Free energy of the Blume–Capel model on a two-dimensional net with coordination 5 and 6

The infinite net has sites A, B, C and D in each cell (x,y). The bonds are A–A(0,1), A–B(−1,0), A–C, A–C(0,−1), B–B(0,1), B–D, B–D(0,−1), C–C(0,1), C–D, C–D(0,−1), D–D(0,1) and their translates, where a bare letter means cell 0. Each site has a spin σ = +1, 0 or −1. The Boltzmann weight has a factor (5/4)^(σᵢσⱼ) for each bond and (1/2)^(σᵢ²) for each site. Z sums these weights on a box of N sites with free boundaries. Bound p = lim (ln Z)/N, which is −βf per site.

Bounds are rounded outwards (lower ones down, upper ones up). Gaps and percentages come from the printed numbers.

Give the states +, 0, − independent probabilities (1/4, 1/2, 1/4) on every site. By Gibbs–Bogoliubov, p is at least any state's entropy plus its mean log weight, here 1.0397 + (1/2) ln(1/2), so p ≥ 0.6931.

Order the sites by y, then x, then letter, and write the weight as a product of one factor W per site, which depends on that site and on a few earlier ones, its shield. Summing over the last site turns its W into a number R(shield), and so on backwards, so each site multiplies Z by between min R and max R. Moving a positive factor from some sites in one W to their translates in another leaves p unchanged, and can make R more even. Each site is numbered 0, and its shield 1, 2, … is the first k of its list, but always includes those before the semicolon, with which it interacts.
A: B(−1,0), C(0,−1), A(0,−1); D(0,−1), D(−1,0), B(0,−1), C(1,−1)
B: D(0,−1), B(0,−1); C(1,−1), A(1,−1), A, D(1,−1), C(0,−1)
C: A, D(0,−1), C(0,−1); B, D(−1,0), B(−1,0), C(1,−1)
D: C, B, D(0,−1); A, C(1,−1), D(1,−1), D(−1,0)
Shield states are listed up to reversing all spins.

With nothing moved, only the sites that interact with site 0 matter.
A: W = (5/4)^(σ₀σ₁ + σ₀σ₂ + σ₀σ₃) · (1/2)^(σ₀²), so R(+++) = 0.977 + 1 + 0.256 = 2.233, R(++0) = R(+0+) = R(0++) = 0.781 + 1 + 0.320 = 2.101, R(+0−) = R(+−0) = R(0+−) = R(000) = 2×0.500 + 1 = 2.000, and otherwise R = 2.025.
B: W = (5/4)^(σ₀σ₁ + σ₀σ₂) · (1/2)^(σ₀²), so R(++) = 25/32 + 1 + 8/25 = 1681/800, R(+0) = R(0+) = 5/8 + 1 + 2/5 = 81/40, R(+−) = R(00) = 2×1/2 + 1 = 2.
C: W = (5/4)^(σ₀σ₁ + σ₀σ₂ + σ₀σ₃) · (1/2)^(σ₀²), so R(+++) = 0.977 + 1 + 0.256 = 2.233, R(++0) = R(+0+) = R(0++) = 0.781 + 1 + 0.320 = 2.101, R(+0−) = R(+−0) = R(0+−) = R(000) = 2×0.500 + 1 = 2.000, and otherwise R = 2.025.
D: W = (5/4)^(σ₀σ₁ + σ₀σ₂ + σ₀σ₃) · (1/2)^(σ₀²), so R(+++) = 0.977 + 1 + 0.256 = 2.233, R(++0) = R(+0+) = R(0++) = 0.781 + 1 + 0.320 = 2.101, R(+0−) = R(+−0) = R(0+−) = R(000) = 2×0.500 + 1 = 2.000, and otherwise R = 2.025.
Hence, rounding outwards, 2.000 × 2 × 2.000 × 2.000 ≤ e^(4p) ≤ 2.233 × 1681/800 × 2.233 × 2.233, and 0.693 ≤ p ≤ 0.789.

At k = 2, move factors from 2 of B to 0 of B; 1 of B to 0 of D; 1,2 of B to 0,2 of D; 1,3 of C to 0,2 of A; 2,3 of C to 0,1 of D; 2,3 of D to 0,1 of B and 1,3 of D to 0,2 of C.
A: W = (5/4)^(σ₀σ₁ + σ₀σ₂ + σ₀σ₃) · (1/2)^(σ₀²) · (51/50)^(σ₀σ₂), so R(+++) = 0.996 + 1 + 0.251 = 2.247, R(++0) = R(0++) = 2.111, R(++−) = R(+−−) = R(0+0) = 2.030, R(+0+) = 2.101, R(+00) = R(00+) = 2.025, R(+0−) = R(000) = 2×0.500 + 1 = 2.000, R(+−+) = 2.021, R(+−0) = R(0+−) = 2.000.
B: W = (5/4)^(σ₀σ₁ + σ₀σ₂) · (1/2)^(σ₀²) · (72/71)^(σ₀² − σ₂²) · (55/56)^(σ₁²) · (33/34)^(σ₁σ₂) · (29/28)^(σ₀σ₁), so R(++) = 0.771 + 0.940 + 0.295 = 2.006, R(+0) = 0.645 + 0.982 + 0.385 = 2.012, R(+−) = 0.5240 + 0.9979 + 0.4885 ≈ 2.010, R(0+) = 0.625 + 0.986 + 0.400 = 2.011, R(00) = 2×0.507 + 1 = 2.014.
C: W = (5/4)^(σ₀σ₁ + σ₀σ₂ + σ₀σ₃) · (1/2)^(σ₀²) · (50/51)^(σ₁σ₃) · (28/29)^(σ₂σ₃) · (43/42)^(σ₀σ₂), so R(+++) = 2.130, R(++0) = 2.112, R(++−) = 0.676 + 1.056 + 0.413 = 2.145, R(+0+) = 2.060, R(+00) = R(00+) = 2.025, R(+0−) = 2.040, R(+−+) = 2.051, R(+−0) = 2.000, R(+−−) = 0.385 + 0.985 + 0.630 = 2.000, R(0++) = 2.040, R(0+0) = 2.031, R(0+−) = 2.072, R(000) = 2.000.
D: W = (5/4)^(σ₀σ₁ + σ₀σ₂ + σ₀σ₃) · (1/2)^(σ₀²) · (56/55)^(σ₀²) · (34/33)^(σ₀σ₂) · (29/28)^(σ₀σ₁ − σ₂σ₃) · (42/43)^(σ₁σ₃), so R(+++) = 2.174, R(++0) = 2.154, R(++−) = 0.720 + 1.060 + 0.405 = 2.185, R(+0+) = 2.089, R(+00) = 2.052, R(+0−) = 2.067, R(+−+) = 2.069, R(+−0) = 2.018, R(+−−) = 2.019, R(0++) = 2.062, R(0+0) = 2.051, R(0+−) = 2.091, R(00+) = 2.044, R(000) = 2×0.509 + 1 = 2.018.
Hence, rounding outwards, 2.000 × 2.005 × 1.999 × 2.018 ≤ e^(4p) ≤ 2.248 × 2.015 × 2.146 × 2.186, and 0.695 ≤ p ≤ 0.765.

Next, arbitrary moved factors are optimized for each side separately, the lower one by a local search. The upper bound is then the Markov entropy decomposition, which replaces the entropy per site by that of a site given its shield. Gaps are relative to Δ = p − 0.6365, the gain over uniformly random states, which is 0.0770 at the midpoint of the best bounds.
k | shield states | p ≥ | p ≤ | gap/Δ | time
2 | 47 | 0.701 | 0.727 | 34% | 0.2 s
3 | 56 | 0.702 | 0.725 | 30% | 0.3 s
4 | 164 | 0.7114 | 0.7157 | 5.6% | 0.4 s
5 | 488 | 0.7121 | 0.7150 | 3.8% | 0.7 s
6 | 1,460 | 0.7129 | 0.7142 | 1.7% | 1 s
7 | 4,376 | 0.71336 | 0.71369 | 0.43% | 12 s

The Bethe approximation, 0.7108, lies 3.3% of Δ below the best lower bound. At k = 5, the upper bound is 0.789 with nothing moved, 0.7440 with one-site factors, 0.7151 with pairs and 0.7150 with triples, as with all factors.

The local distribution that attains the k = 7 upper bound has, uncertified, ⟨σᵢσⱼ⟩ = 0.076 and ⟨σᵢ²⟩ = 0.522, against 0 and 0.500 in the product state. With the weight (1/2)^(σᵢ²) changed to w^(σᵢ²), the bounds on p are these.
w | product state ≥ | k = 5 ≥ | k = 5 ≤
1/5 | 0.336 | 0.34244 | 0.34293
1/3 | 0.510 | 0.5227 | 0.5242
2/5 | 0.587 | 0.6026 | 0.6047
1/2 | 0.693 | 0.7121 | 0.7150
3/5 | 0.788 | 0.8112 | 0.8150
2/3 | 0.847 | 0.8723 | 0.8767
4/5 | 0.955 | 0.9847 | 0.9903